Is the CCSD density matrix that of any state? Cyanogen chloride (ClCN) with C–Cl at 3.3 Å, (10e, 9o)

The model geometry is linear, with these bond lengths in Å: C–Cl 1.63; C–N 1.16. From there C–Cl is set to 3.3 Å, the pieces moving rigidly. H is the Coulomb Hamiltonian of 10 electrons in the 9 natural orbitals of a ¹A₁ CASSCF/cc-pVDZ solution, with 10 inner orbitals (6 a₁, 2 b₁, 2 b₂) kept full. This finite model is defined by its integrals in double precision, and its lower bounds say nothing about the continuum.

Orbitals (C2v labels; main atomic weights):
1 (a₁): σ(C–N); N 2s 64%, C 2p 18%
2 (a₁): σ(C–N); N 2p 59%, C 2s 26%
3 (b₁), 4 (b₂): π(C–N); N 2p 55%, C 2p 45%
5 (a₁): σ(C–Cl); Cl 3p 49%, C 2p 26%
6 (a₁): σ*(C–Cl); Cl 3p 52%, C 2p 22%
7 (b₁), 8 (b₂): π*(C–N); C 2p 54%, N 2p 45%
9 (a₁): σ*(C–N); C 2p 30%, N 2p 24%, C 2s 22%

The determinant Φ with occupations |222220000⟩ lies at −551.5123 hartree. E is H's lowest singlet eigenvalue, in millihartree (mEh) from there, and −E will be called the correlation energy. Which positivity conditions do the CCSD moments break, and does that take the CCSD energy below E?

Energy bounds are rounded outwards (lower ones down, upper ones up), and the Hartree–Fock, MP2, CCSD and CCSD(T) energies towards E. The bounds' gaps, and the percentages that follow, come from the printed numbers.

⟨H⟩ is linear in the one- and two-electron density matrices (the moments), so its minimum under conditions that every state obeys is a lower bound, here certified in interval arithmetic. The minimizing moments are called the optimum. With annihilators a, occupations n = a†a and their total N, ⟨B†B⟩ ≥ 0 for any linear combination B of monomials aa (D), a†a† (Q) or a†a (G). For aaa (T1) or a†aa (T2), the three-electron terms cancel in ⟨B†B + BB†⟩ ≥ 0. The moments are spin-invariant, and obey the sum rules ⟨X(N − 10)⟩ = ⟨XS_z⟩ = 0 for X = 1 or a†a.

Full CI (1,436 ¹A₁ functions) gives a state Ψ with the leading weights |222220000⟩ 0.568, |222202000⟩ 0.328, |221120110⟩ 0.011, |220220200⟩ 0.0091, |222020020⟩ 0.0091, |211221100⟩ 0.0073. Another singlet lies only about 78 mEh higher, so an optimum may resemble a mixture of states more than Ψ. Ψ proves E ≤ −304.71 and is numerically exact, so a lower bound's gap to that is its own slack. MP2, CCSD (iterated from the CISD amplitudes) and CCSD(T) are floating-point values for the same H, on the restricted Hartree–Fock solution that Φ relaxes to. Its HOMO–LUMO gap is 0.23 hartree. In mEh from Φ, it lies at −0.70, MP2 at −240.71, CCSD at −290.07 and CCSD(T) at −308.53.

The CCSD moments are symmetrized matrix elements between its left (Λ) and right states. They obey the sum rules and give its energy, but since the two states differ, squares need not be positive. Like the optima, they are uncertified. In this selection, n with no arrow counts both spins, and S is an orbital's spin.
rounded mean of | Ψ | CCSD | DQG+T1+T2 | DQG
n₁ | 1.991 | 1.992 | 1.990 | 1.983
n₂ | 1.958 | 1.971 | 1.954 | 1.927
n₃, n₄ | 1.925 | 1.929 | 1.921 | 1.857
n₅ | 1.273 | 1.323 | 1.273 | 1.328
n₆ | 0.751 | 0.690 | 0.753 | 0.834
n₇, n₈ | 0.081 | 0.075 | 0.085 | 0.095
n₉ | 0.017 | 0.016 | 0.018 | 0.024
a†₆↑a†₆↓a₅↓a₅↑ | −0.461 | −0.456 | −0.459 | −0.399
a†₇↑a†₇↓a₃↓a₃↑ | −0.124 | −0.128 | −0.126 | −0.123
a†₇↑a†₇↓a₂↓a₂↑ | −0.041 | −0.037 | −0.043 | −0.085
S₃·S₇ | −0.017 | −0.012 | −0.017 | −0.016
S₂·S₆ | −0.009 | −0.005 | −0.009 | −0.016

An eigenvalue is the least value of a condition's mean square over B with coefficients of norm 1. For the CCSD moments:
condition | eigenvalue | its operator B
D | −0.00082 | 0.55 a₈↓a₆↑ − 0.55 a₈↑a₆↓ + 0.43 a₉↓a₈↑ − 0.43 a₉↑a₈↓ + …
Q | −0.0015 | 0.42 a†₃↑a†₃↓ + 0.42 a†₄↑a†₄↓ − 0.42 a†₂↑a†₅↓ + 0.42 a†₂↓a†₅↑ − 0.38 a†₅↑a†₅↓ + …
G | −0.0045 | 0.53 a†₂↑a₆↑ + 0.53 a†₂↓a₆↓ − 0.28 a†₃↑a₇↑ − 0.28 a†₃↓a₇↓ + 0.28 a†₄↑a₈↑ + …
T1 | −0.0023 | 0.59 a₈↑a₆↓a₂↑ + 0.48 a₆↓a₆↑a₄↑ − 0.39 a₈↑a₆↑a₂↓ + 0.34 a₅↓a₅↑a₄↑ − 0.20 a₈↓a₆↑a₂↑ + …
T2 | −0.015 | 0.56 a†₅↓a₆↓a₆↑ − 0.41 n₆↑a₅↑ − 0.41 n₆↓a₅↑ + 0.36 n₅↓a₅↑ − 0.17 n₇↓a₅↑ + …

CCSD violates D, for example on orbitals 3, 4 [π(C–N)] and 7, 8 [π*(C–N)]. Take B₁ = a₄↓a₃↑, B₂ = a₄↑a₃↓ and B₃ = a₈↓a₇↑.
rounded mean of | Ψ | CCSD
B₁†B₁ = n₃↑n₄↓ | 0.93427 | 0.93627
B₂†B₂ = n₃↓n₄↑ | 0.93427 | 0.93627
B₃†B₃ = n₇↑n₈↓ | 0.00955 | 0.00760
B₁†B₂ = a†₃↑a†₄↓a₄↑a₃↓ | −0.00502 | −0.00584
B₁†B₃ = a†₃↑a†₄↓a₈↓a₇↑ | 0.07804 | 0.07785
B₂†B₃ = a†₃↓a†₄↑a₈↓a₇↑ | −0.03351 | −0.03722
For B = 2B₁ − B₂ − 22B₃, the last column gives ⟨B†B⟩ = 4×0.93627 + 0.93627 + 484×0.00760 + 4×0.00584 − 88×0.07785 − 44×0.03722 = −0.10537, against 0.97167 in Ψ.

CCSD violates Q, for example on orbitals 3 [π(C–N)], 5 [σ(C–Cl)], 6 [σ*(C–Cl)] and 7 [π*(C–N)]. Take B₁ = a†₆↑a†₇↓, B₂ = a†₆↓a†₇↑ and B₃ = a†₃↑a†₅↓.
rounded mean of | Ψ | CCSD
B₁†B₁ = (1−n₆↑)(1−n₇↓) = 1 − n₆↑ − n₇↓ + n₆↑n₇↓ | 0.6039 | 0.6230
B₂†B₂ = (1−n₆↓)(1−n₇↑) = 1 − n₆↓ − n₇↑ + n₆↓n₇↑ | 0.6039 | 0.6230
B₃†B₃ = (1−n₃↑)(1−n₅↓) = 1 − n₃↑ − n₅↓ + n₃↑n₅↓ | 0.0134 | 0.0039
B₁†B₂ = a₇↓a₆↑a†₆↓a†₇↑ = a†₆↓a†₇↑a₇↓a₆↑ | −0.0045 | −0.0048
B₁†B₃ = a₇↓a₆↑a†₃↑a†₅↓ = a†₃↑a†₅↓a₇↓a₆↑ | −0.0343 | −0.0471
B₂†B₃ = a₇↑a₆↓a†₃↑a†₅↓ = a†₃↑a†₅↓a₇↑a₆↓ | 0.0191 | 0.0233
For B = 2B₁ − B₂ + 22B₃, the last column gives ⟨B†B⟩ = 4×0.6230 + 0.6230 + 484×0.0039 + 4×0.0048 − 88×0.0471 − 44×0.0233 = −0.1482, against 5.6643 in Ψ.

CCSD violates G, for example on orbitals 3 [π(C–N)], 5 [σ(C–Cl)], 6 [σ*(C–Cl)] and 7 [π*(C–N)]. Take B₁ = a†₆↑a₃↑, B₂ = a†₆↓a₃↓ and B₃ = a†₅↑a₇↑.
rounded mean of | Ψ | CCSD
B₁†B₁ = n₃↑(1−n₆↑) = n₃↑ − n₃↑n₆↑ | 0.6036 | 0.6237
B₂†B₂ = n₃↓(1−n₆↓) = n₃↓ − n₃↓n₆↓ | 0.6036 | 0.6237
B₃†B₃ = (1−n₅↑)n₇↑ = n₇↑ − n₅↑n₇↑ | 0.0156 | 0.0038
B₁†B₂ = a†₃↑a₆↑a†₆↓a₃↓ = −a†₃↑a†₆↓a₆↑a₃↓ | 0.0002 | 0.0023
B₁†B₃ = a†₃↑a₆↑a†₅↑a₇↑ = a†₃↑a†₅↑a₇↑a₆↑ | −0.0152 | −0.0238
B₂†B₃ = a†₃↓a₆↓a†₅↑a₇↑ = a†₃↓a†₅↑a₇↑a₆↓ | −0.0343 | −0.0471
For B = B₁ + 2B₂ + 22B₃, the last column gives ⟨B†B⟩ = 0.6237 + 4×0.6237 + 484×0.0038 + 4×0.0023 − 44×0.0238 − 88×0.0471 = −0.2251, against 6.8820 in Ψ.

The lower bounds L are:
conditions | L | gap over −E | seconds
DQ | −1679.80 | 451% | 0.1
DQG | −344.81 | 13% | 0.2
DQG+T1 | −322.74 | 5.9% | 0.6
DQG+T1+T2 | −307.00 | 0.75% | 3.8
Each comes with an identity ⟨H⟩ − L = a sum of squares, which holds for any moments that obey the sum rules. Split by condition, the certificates found give, in mEh:
certificate | moments | D | Q | G | T1 | T2 | rounding | ⟨H⟩ − L
DQ | Ψ | 278.46 | 1096.61 | – | – | – | 0.02 | 1375.09
DQ | CCSD | 277.22 | 1112.50 | – | – | – | 0.01 | 1389.73
DQG | Ψ | 7.09 | 7.34 | 25.66 | – | – | 0.01 | 40.10
DQG | CCSD | 7.09 | 8.09 | 39.56 | – | – | 0.00 | 54.74
DQG+T1 | Ψ | 0.30 | 1.65 | 6.01 | 10.06 | – | 0.01 | 18.03
DQG+T1 | CCSD | 0.16 | 2.39 | 16.58 | 13.54 | – | 0.00 | 32.67
DQG+T1+T2 | Ψ | 0.00 | 0.17 | 0.67 | 0.01 | 1.43 | 0.01 | 2.29
DQG+T1+T2 | CCSD | 0.00 | 0.44 | 5.23 | 0.25 | 11.02 | −0.01 | 16.93

CCSD is at least 14.64 mEh above E (about 4.8% of −E), although no state has its moments. Only DQG+T1+T2 shows that CCSD(T) is below E, and puts it at least 1.53 mEh below (about 0.50% of −E). MP2 is at least 64.00 mEh above E (about 21% of −E).